Two-electron density-matrix bounds for quartet VCl₂, (5e, 7o)

The model geometry, chosen for the quartet, is linear, with these bond lengths in Å: each V–Cl 2.19. H is the Coulomb Hamiltonian of 5 electrons in the 7 natural orbitals of a ⁴B₁g CASSCF/cc-pVDZ solution, with 26 inner orbitals (7 ag, 2 b₂g, 2 b₃g, 7 b₁u, 4 b₂u, 4 b₃u) kept full. This finite model is defined by its integrals in double precision, and its lower bounds say nothing about the continuum.

Orbitals (D2h labels; main atomic weights):
1 (ag): σ(V–Cl); Cl 3p 85%, V 3d 9%
2 (ag): σ on V; V 3d 82%, V 4s 11%
3 (ag), 4 (b₁g): V 3dδ
5 (b₂g), 6 (b₃g): V 3dπ
7 (ag): σ on V; V 4s 69%, non-valence 16%

The determinant Φ with occupations |2111000⟩ and unpaired spins up lies at −1862.0777 hartree. E is H's lowest quartet eigenvalue, in millihartree (mEh) from there, and −E will be called the correlation energy. How closely does each positivity condition bound E, and what does it forbid?

Energy bounds are rounded outwards (lower ones down, upper ones up). The gaps and percentages that follow come from the printed numbers, and are rounded down where marked ≥.

⟨H⟩ is linear in the one- and two-electron density matrices (the moments), so its minimum under conditions that every state obeys is a lower bound, here certified in interval arithmetic. The minimizing moments are called the optimum. With annihilators a, occupations n = a†a and their total N, ⟨B†B⟩ ≥ 0 for any linear combination B of monomials aa (D), a†a† (Q) or a†a (G). For aaa (T1) or a†aa (T2), the three-electron terms cancel in ⟨B†B + BB†⟩ ≥ 0. With S_z = S = 3/2, the sum rules are ⟨X(N↑ − 4)⟩ = ⟨X(N↓ − 1)⟩ = ⟨XS₊⟩ = 0 for X = 1 or a†a. They fix 6 ↑↑, 4 ↑↓ and 0 ↓↓ electron pairs, and 3, 18 and 15 hole pairs. The 513 distinct moments fill blocks of these sizes.
operators | Ag | B₁g | B₂g | B₃g
D, Q, ΔS_z = 0 | 19 | 10 | 10 | 10
D, Q, ΔS_z = ±1 | 6 | 5 | 5 | 5
G, ΔS_z = 0 | 38 | 20 | 20 | 20
G, ΔS_z = ±1 | 19 | 10 | 10 | 10
T1, ΔS_z = ±1/2 | 39 | 36 | 36 | 36
T1, ΔS_z = ±3/2 | 5 | 10 | 10 | 10
T2, ΔS_z = ±1/2 | 145 | 115 | 115 | 115
T2, ΔS_z = ±3/2 | 39 | 36 | 36 | 36

H couples Φ by V = 26 mEh to a function with occupations |2100110⟩ that lies Δ = 95 above it, so those two alone reach about Δ/2 − √(V² + Δ²/4) = −6.7. Full CI (60 ⁴B₁g functions) gives a state Ψ with the leading weights |2111000⟩ 0.929, |2100110⟩ 0.064, |1111001⟩ 0.0050, |0111002⟩ 0.00066, |2000111⟩ 0.00066, |1100111⟩ 0.00038 and occupations 1.992, 0.999, 0.935, 0.935, 0.065, 0.065, 0.008. Ψ proves E ≤ −11.5939 and is numerically exact, so a lower bound's gap to that is its own slack. Among cheaper upper bounds, CISD (28 functions) gives −11.00 and CISDT (54 functions) gives −11.492, with excitations counted by orbital occupations.

In the ladder, Pauli caps each spin orbital at one electron. An eigenvalue is the least value of a condition's mean square over B with coefficients of norm 1, and the last column has those below −10⁻⁵ of the next two conditions, at each optimum.
conditions | E ≥ | gap | gap over −E | seconds | eigenvalues
D | −883 | 871.4061 | 7516% | 0.07 | Q −1.5, G −3.3
D+Pauli | −339 | 327.4061 | 2824% | 0.07 | Q −0.96, G −1.9
DQ | −16.82 | 5.2261 | 45% | 0.1 | G −0.037, T1 −0.034
DG | −20.36 | 8.7661 | 76% | 0.1 | Q −0.20, T1 −0.20
DQG | −12.067 | 0.4731 | 4.1% | 0.2 | T1 −0.0028, T2 −0.0050
DQG+T1 | −11.6810 | 0.0871 | 0.75% | 0.3 | T2 −0.0023
DQG+T2 | −11.5943 | 0.0004 | 0.0035% | 2.4 | –
DQG+T1+T2 | −11.5943 | 0.0004 | 0.0035% | 2.6 | –

D alone lets orbital 1 [σ(V–Cl)] hold 2.45 electrons, and Pauli closes 62% of the D gap.

The D+Pauli optimum violates Q, for example on orbitals 3, 4 [V 3dδ]. For B = a†₃↑a†₄↑, B†B = (1−n₃↑)(1−n₄↑) = 1 − n₃↑ − n₄↑ + n₃↑n₄↑ has the mean 0.065 in Ψ, but −0.580 in that optimum. In all, Q closes 98% of the D+Pauli gap. Imposing this inequality alone gives E ≥ −337, or 0.6% of the gain from Q. All of Q on these 2 orbitals gives E ≥ −337, or 0.6% of that gain.

The DQ optimum violates G, for example on orbitals 1 [σ(V–Cl)] and 2, 7 [σ on V]. Take B₁ = a†₁↑a₇↑ and B₂ = a†₂↑a₇↑.
rounded mean of | Ψ | DQ
B₁†B₁ = (1−n₁↑)n₇↑ = n₇↑ − n₁↑n₇↑ | 0.002 | 0.009
B₂†B₂ = (1−n₂↑)n₇↑ = n₇↑ − n₂↑n₇↑ | 0.003 | −0.002
B₁†B₂ = −n₇↑a†₂↑a₁↑ | −0.001 | 0.014
The last column's −0.002 for B₂ is already impossible, and the cross term makes it worse. For B = B₁ − B₂, ⟨B†B⟩ = 0.009 − 0.002 − 2×0.014 = −0.021, against 0.007 in Ψ. In all, G closes 91% of the DQ gap. Imposing this 2×2 block alone gives E ≥ −16.71, or 2.3% of the gain from G. All of G on these 3 orbitals gives E ≥ −13.65, or 67% of that gain.

Q closes 95% of the DG gap. Its eigenvalue −0.20 at that optimum belongs to B = 0.92 a†₃↑a†₄↑ − 0.40 a†₅↑a†₆↑.

The DQG optimum violates T1, for example on orbitals 2 [σ on V], 3, 4 [V 3dδ] and 5, 6 [V 3dπ]. Take B₁ = a₄↑a₃↑a₂↑ and B₂ = a₆↑a₅↑a₂↑ (braces are anticommutators).
rounded mean of | Ψ | DQG
{B₁†, B₁} = n₂↑n₃↑n₄↑ + (1−n₂↑)(1−n₃↑)(1−n₄↑) = 1 − n₂↑ − n₃↑ − n₄↑ + n₂↑n₃↑ + n₂↑n₄↑ + n₃↑n₄↑ | 0.9328 | 0.9264
{B₂†, B₂} = n₂↑n₅↑n₆↑ + (1−n₂↑)(1−n₅↑)(1−n₆↑) | 0.0667 | 0.0649
{B₁†, B₂} = [n₂↑ + (1−n₂↑)]a†₃↑a†₄↑a₆↑a₅↑ = a†₃↑a†₄↑a₆↑a₅↑ | 0.2451 | 0.2498
In the last column the cross term's size exceeds the Cauchy–Schwarz limit √(0.9264×0.0649) = 0.2452. For B = B₁ − 4B₂, ⟨B†B + BB†⟩ = 0.9264 + 16×0.0649 − 8×0.2498 = −0.0336, against 0.0392 in Ψ. In all, T1 closes 82% of the DQG gap. Imposing this 2×2 block alone gives E ≥ −12.026, or 11% of the gain from T1. All of T1 on these 5 orbitals gives E ≥ −11.944, or 32% of that gain.

The DQG optimum violates T2, for example on orbitals 1 [σ(V–Cl)], 5 [V 3dπ] and 7 [σ on V]. Take B₁ = a†₅↑a₁↓a₁↑ and B₂ = a†₅↑a₇↑a₁↓.
rounded mean of | Ψ | DQG
{B₁†, B₁} = n₁↑n₁↓(1−n₅↑) + (1−n₁↑)(1−n₁↓)n₅↑ = n₅↑ + n₁↑n₁↓ − n₁↑n₅↑ − n₁↓n₅↑ | 0.9288 | 0.9224
{B₂†, B₂} = n₁↓(1−n₅↑)n₇↑ + (1−n₁↓)n₅↑(1−n₇↑) | 0.0014 | −0.0004
{B₁†, B₂} = −[n₁↓(1−n₅↑) − (1−n₁↓)n₅↑]a†₁↑a₇↑ = −(n₁↓ − n₅↑)a†₁↑a₇↑ | 0.0332 | 0.0346
The last column's −0.0004 for B₂ is already impossible, and the cross term makes it worse. For B = B₁ − 16B₂, ⟨B†B + BB†⟩ = 0.9224 − 256×0.0004 − 32×0.0346 = −0.2872, against 0.2248 in Ψ. In all, T2 closes 99.9% of the DQG gap. Imposing this 2×2 block alone gives E ≥ −12.040, or 5.7% of the gain from T2. All of T2 on these 3 orbitals gives E ≥ −12.036, or 6.6% of that gain.

The DQG+T1 optimum violates T2, for example on orbitals 2 [σ on V], 3, 4 [V 3dδ], 5, 6 [V 3dπ] and 7 [σ on V]. Take B₁ = a†₆↑a₄↑a₃↑, B₂ = n₃↑a₅↑, B₃ = a†₇↑a₅↑a₂↑ and B₄ = n₆↑a₅↑, with {B₁†, B₃} = 0.
rounded mean of | Ψ | DQG+T1
{B₁†, B₁} = n₃↑n₄↑(1−n₆↑) + (1−n₃↑)(1−n₄↑)n₆↑ = n₆↑ + n₃↑n₄↑ − n₃↑n₆↑ − n₄↑n₆↑ | 0.9996 | 0.9994
{B₂†, B₂} = n₃↑n₅↑ + n₃↑(1−n₅↑) | 0.9347 | 0.9340
{B₃†, B₃} = n₂↑n₅↑(1−n₇↑) + (1−n₂↑)(1−n₅↑)n₇↑ | 0.0665 | 0.0665
{B₄†, B₄} = n₅↑n₆↑ + (1−n₅↑)n₆↑ | 0.0652 | 0.0660
{B₁†, B₂} = −a†₃↑a₅↑a₃↑a†₃↑a†₄↑a₆↑ = −a†₃↑a†₄↑a₆↑a₅↑ | −0.2451 | −0.2474
{B₁†, B₄} = a†₃↑a†₄↑a₆↑a†₆↑a₆↑a₅↑ = a†₃↑a†₄↑a₆↑a₅↑ | 0.2451 | 0.2474
{B₂†, B₃} = −[n₃↑n₅↑ + n₃↑(1−n₅↑)]a†₇↑a₂↑ = −n₃↑a†₇↑a₂↑ | −0.0054 | −0.0069
{B₂†, B₄} = n₃↑n₅↑n₆↑ + n₃↑(1−n₅↑)n₆↑ = n₃↑n₆↑ | 0.0001 | 0.0002
{B₃†, B₄} = −[n₅↑n₆↑ + (1−n₅↑)n₆↑]a†₂↑a₇↑ = −n₆↑a†₂↑a₇↑ | 0.0064 | 0.0083
For B = 4B₁ + B₂ + 2B₃ − 15B₄, the last column gives ⟨B†B + BB†⟩ = 16×0.9994 + 0.9340 + 4×0.0665 + 225×0.0660 − 8×0.2474 − 120×0.2474 − 4×0.0069 − 30×0.0002 − 60×0.0083 = −0.1584, against 0.0829 in Ψ. In all, T2 closes 99.5% of the DQG+T1 gap. Imposing this 4×4 block alone gives E ≥ −11.6763, or 5.4% of the gain from T2. All of T2 on these 6 orbitals gives E ≥ −11.6227, or 67% of that gain.

The optima's moments, here and above, are uncertified. In this selection, n with no arrow counts both spins, and S is an orbital's spin.
rounded mean of | Ψ | DQG+T1+T2 | DQG+T1 | DQG | DQ
n₁ | 1.992 | 1.992 | 1.992 | 1.991 | 1.971
n₂ | 0.999 | 0.999 | 0.999 | 0.993 | 0.897
n₃, n₄ | 0.935 | 0.935 | 0.934 | 0.931 | 0.913
n₅, n₆ | 0.065 | 0.065 | 0.066 | 0.072 | 0.140
n₇ | 0.008 | 0.008 | 0.009 | 0.009 | 0.026
a†₇↑a†₇↓a₁↓a₁↑ | −0.027 | −0.027 | −0.027 | −0.030 | −0.049
S₃·S₄ | 0.234 | 0.234 | 0.234 | 0.232 | 0.226
S₂·S₃ | 0.233 | 0.233 | 0.233 | 0.231 | 0.201

So −11.5943 ≤ E ≤ −11.5939. CISD provably holds at least 11.00/12.067 ≥ 91.1% of the correlation energy by DQG, and 11.00/11.5943 ≥ 94.8% by DQG+T1+T2.